Energy bounds for the spin-½ XX–Heisenberg chain with random bonds

An infinite chain has spins Sₙ of length ½ (ħ = 1). A bond of type A adds SˣₙSˣₙ₊₁ + SʸₙSʸₙ₊₁ to H, and one of type B adds 0.75 Sₙ·Sₙ₊₁. Each bond is independently A with probability 1/3. Bound the ground-state energy per site, e.

Bounds are rounded outwards (lower ones down, upper ones up). Gaps and percentages come from the printed numbers.

Share each term equally among the windows of three spins that hold it. H is the sum of the windows' operators, so e is at least the mean of their lowest levels.

bonds | frequency | operator | lowest level
AA | 1/9 | 0.5 (Sˣ₁Sˣ₂ + Sʸ₁Sʸ₂) + 0.5 (Sˣ₂Sˣ₃ + Sʸ₂Sʸ₃) | −√2/4 ≈ −0.3536
AB | 2/9 | 0.5 (Sˣ₁Sˣ₂ + Sʸ₁Sʸ₂) + 0.375 S₂·S₃ | −(1 + 4√7)/32 ≈ −0.3620
BA | 2/9 | 0.375 S₁·S₂ + 0.5 (Sˣ₂Sˣ₃ + Sʸ₂Sʸ₃) | −(1 + 4√7)/32 ≈ −0.3620
BB | 4/9 | 0.375 S₁·S₂ + 0.375 S₂·S₃ | −0.375

So e ≥ −0.3669.

From above, cut the chain into blocks in symmetrized ground states, so that cut bonds average to zero. For example, open blocks have ground energies −0.500 for A, −0.563 for B, −1.118 for AAA, −1.160 for AAB, −1.110 for ABA, −1.158 for ABB, −1.208 for BAB and −1.212 for BBB. Cuts chosen from left to right, each after seeing the bonds of the longest allowed block and the next bond, give e ≤ −0.270 for blocks of up to 2 spins, −0.294 for 4, −0.303 for 6, −0.308 for 8 and −0.311 for 10.

In the optimized lower bounds below, each window may pass to the next any operator on their common spins, which can beat the shares printed above. A gap is the distance to −0.311, as a fraction of |e| ≈ 0.311.

spins | words | equal shares | gap | optimized | gap | time
3 | 4 | −0.3669 | 18% | −0.3669 | 18% | 0.1 s
4 | 8 | −0.393 | 26% | −0.366 | 18% | 0.5 s
5 | 16 | −0.354 | 14% | −0.343 | 10% | 2 s
6 | 32 | −0.365 | 17% | −0.343 | 10% | 13 s

Hence −0.343 ≤ e ≤ −0.311. The lower bound comes from the optimized windows of five spins in this table, by a separate certificate that is not printed. As an uncertified estimate, a matrix-product state on a typical sample of 1500 bonds has −0.326 per site, which suggests that roughly 47% of this gap is the upper bound's.